Delsarte–Yudin and Cohn–Woo three-point bounds for 47 particles on the sphere S³ with the long-range repulsion −√r

N = 47 classical particles lie on the unit sphere in ℝ⁴, and r is the chord between two. The energy E sums −√r over all 1081 pairs, and E₀ is its minimum.

Bounds are rounded outwards (lower ones down, upper ones up). The percentages that pairs and triples leave or close come from the printed bounds, and shares of the slack are rounded so that they add up.

With t = x·y = 1 − r²/2, a pair has f(t) = −(2 − 2t)^(1/4). The zonal polynomials of S³ are P₁ = t, P₂ = (4t² − 1)/3, P₃ = 2t³ − t, P₄ = (16t⁴ − 12t² + 1)/5, P₅ = (16t⁵ − 16t³ + 3t)/3, P₆ = (64t⁶ − 80t⁴ + 24t² − 1)/7, … By the addition theorem, each structure factor S_k = 1 + (2/47) Σ_pairs P_k(t) is a sum of squares. For h = Σ c_k P_k,
E = 1104.5 c₀ − 23.5 h(1) + Σ_pairs (f − h) + 23.5 Σ_(k≥1) c_k S_k,
so E₀ ≥ 1104.5 c₀ − 23.5 h(1) if h ≤ f and c₁, c₂, … ≥ 0.

Where should h touch f? The uniform moments are ⟨t^j⟩ = 0, 1/4, 0, 1/8, 0, 5/64, 0, 7/128, … If S₁ to S_m vanished, a particle's 46 partners would have Σ t^j = 47⟨t^j⟩ − 1 = −1, 43/4, −1, 39/8, −1, 171/64, −1, 201/128, … up to j = m. Rule m, the Gauss or Radau quadrature for these sums, puts w partners at each root t of a polynomial. As f's derivatives are nonnegative, its Hermite interpolant there is an h ≤ f. Each has c_k ≥ 0, and proves E₀ ≥ 23.5 Σ w f. The last column is the rule's own 1 + Σ w P_(m+1)(t), which no real configuration can make negative. All entries are calculated from the unrounded t and w.
m | polynomial | t (w) | f(t) | lower bound | S_(m+1)
1 | 46t + 1 | −0.022 (46) | −1.196 | −1292.5 | −14
2 | (t + 1)(60t − 13) | −1 (9.01), 0.217 (36.99) | −1.414, −1.119 | −1272.0 | −15
3 | 56t² + 4t − 13 | −0.519 (22.33), 0.447 (23.67) | −1.320, −1.025 | −1263.14 | −7.4
4 | (t + 1)(78t² − 18t − 13) | −1 (3.11), −0.309 (24.78), 0.540 (18.1) | −1.414, −1.272, −0.9796 | −1261.03 | −7.2
5 | 66t³ + 12t² − 29t − 2 | −0.728 (10.59), −0.068 (22.06), 0.614 (13.36) | −1.363, −1.209, −0.9373 | −1260.007 | −3.5
6 | (t + 1)(432t³ − 42t² − 162t + 7) | −1 (1.31), −0.588 (13.49), 0.043 (19.69), 0.642 (11.51) | −1.414, −1.335, −1.176, −0.9199 | −1259.767 | −1.9
7 | 272t⁴ + 160t³ − 144t² − 60t + 7 | −0.866 (4.03), −0.471 (13.36), 0.097 (17.77), 0.651 (10.84) | −1.390, −1.310, −1.159, −0.9138 | −1259.7143 | 2.5
At m = 8, the rule has a root outside (−1, 1). Rule 7 has S₉ = 5.7, S₁₀ = −1.1, S₁₁ = −1.8, S₁₂ = 1.8, S₁₃ = 0.66. Imposing S_k ≥ 0 up to k = 24 gives −1259.7031.

For an explicit h of degree 5, round the nodes to −0.7, −0.7, −0.1, −0.1, 0.6, 0.6 (doubled where h is tangent). Calculated unrounded and shown to 6 decimals, f's divided differences are
order 0: −1.357906, −1.357906, −1.217883, −1.217883, −0.945742, −0.945742
order 1: 0.199692, 0.233371, 0.276792, 0.388774, 0.591089
order 2: 0.056132, 0.072367, 0.159975, 0.289021
order 3: 0.027059, 0.06739, 0.184352
order 4: 0.031024, 0.089971
order 5: 0.045343
h = −1.357906 + 0.199692(t + 0.7) + 0.056132(t + 0.7)² + 0.027059(t + 0.7)²(t + 0.1) + 0.031024(t + 0.7)²(t + 0.1)² + 0.045343(t + 0.7)²(t + 0.1)²(t − 0.6)
= −1.189272 + 0.295974t + 0.104777t² + 0.068536t³ + 0.076368t⁴ + 0.045343t⁵
= −1.153532 + 0.344411 P₁ + 0.121539 P₂ + 0.05694 P₃ + 0.023865 P₄ + 0.008502 P₅.
Here f − h = (t + 0.7)²(t + 0.1)²(t − 0.6)² f⁽⁶⁾(ξ)/720 ≥ 0, h(1) = −0.598275 and E₀ ≥ −1260.02.

Could real particles follow rule 7? Call its shells A, B, C, D. The polynomials ℓ_a = Σ ℓ_ak P_k that are 1 on shell a and 0 on the others are 0.0687 − 0.3655 P₁ + 0.3608 P₂ − 0.8666 P₃, 0.334 − 0.3367 P₁ + 0.3502 P₂ + 1.987 P₃, 0.3108 − 0.1221 P₁ − 1.696 P₂ − 1.6501 P₃, 0.2865 + 0.8243 P₁ + 0.985 P₂ + 0.5298 P₃. Sums of their products would be uniform averages, so a pair in shell c, at t, would carry 47 Σ ℓ_ak ℓ_bk P_k(t)/n_k − ℓ_a(1)δ_bc − ℓ_b(1)δ_ac triangles with the other sides a and b, where n_k = 1, 4, 9, 16 counts harmonics. The table uses the unrounded t and ℓ, and takes each triangle on one of its sides.
ab on c | Gram determinant | count
AA on A | −2.547 | −0.032
AB on A | −1.426 | 0.118
AC on A | −0.363 | −0.236
AD on A | 0.053 | 3.184
BB on A | −0.577 | −0.496
BC on A | 0.098 | 6.557
BD on A | 0.135 | 7.183
CC on A | 0.215 | 10.937
CD on A | −0.293 | 0.508
DD on A | −1.333 | −0.036
BB on B | 0.127 | 2.962
BC on B | 0.59 | 5.402
BD on B | 0.421 | 4.148
CC on B | 0.751 | 5.986
CD on B | 0.285 | 4.399
DD on B | −0.47 | 0.123
CC on C | 0.974 | 5.293
CD on C | 0.569 | 4.488
DD on C | 0.224 | 2.927
DD on D | 0.28 | 4.903
The count is negative for AA on A, AC on A, BB on A and DD on A. The count is positive, although a negative determinant forbids the triangle, for AB on A, CD on A and DD on B.

For three distinct particles x, y, z let u = x·y, v = x·z, p = y·z − uv and q = (1 − u²)(1 − v²). The zonal polynomials of the azimuths about x become Q₀ = 1, Q₁ = p, Q₂ = (3p² − q)/2, Q₃ = (5p³ − 3pq)/2, Q₄ = (35p⁴ − 30p²q + 3q²)/8, Q₅ = (63p⁵ − 70p³q + 15pq²)/8, … Averaged over triples, M_k[i, j] = 45⟨u^i v^j Q_k⟩ + ⟨u^(i+j) (1 − u²)^k⟩ is positive semidefinite, by the same addition theorem, and the Gram determinant requires q ≥ p². A semidefinite program adds this up to total degree D, and interval arithmetic verifies its bound.
D | moments | nearest shells t (w) with w > 0.06, uncertified | lower bound | seconds
14 | 146 | …, −0.59 (2.7), −0.51 (8.4), −0.12 (7.7), 0.16 (13), 0.65 (10.5) | no gain | 2.7
16 | 203 | …, −0.12 (7), 0.14 (13), 0.37 (0.6), 0.65 (10.1), 0.71 (0.3) | −1259.6993 | 12

The best of 1000 numerical descents has, numerically, 25 kinds of site, with t from −1 to 0.750. Its verified energy gives −1259.6993 ≤ E₀ ≤ −1259.6513. Random positions average −1243.82, so the correlation energy (the amount that the upper bound saves) is 15.83. Pairs alone leave 0.33% of the correlation energy. Triples close 0% of that at D = 14 and 7.3% at D = 16, leaving 0.30%.

At D = 16 the gain over pairs (uncertified) falls to 92% without M₀, 27% without M₁, 36% without M₂, 46% without M₃ and 95% without M₅. It stays above 95% without any one of q ≥ p² and M₄. These tests don't cover the other constraints. S₁ to S₁₀ are 0, 0, 0, 0, 0, 0.0016, 0.00012, 3.4, 3.4, 0 in the relaxed optimum (where 0 means under 10⁻⁴) and 1.1×10⁻⁹, 4.1×10⁻⁵, 0.00020, 0.0082, 0.0045, 0.010, 0.19, 4.1, 1.3, 0.79 in the trial. On the trial, the certificate's slack comes from penalized triangles (57%), the S_k (13%), M₂ (12%) and smaller terms (18%). No pair's slack can exceed the gap, so interval bounds on it show that a ground state has every r ≥ 0.21.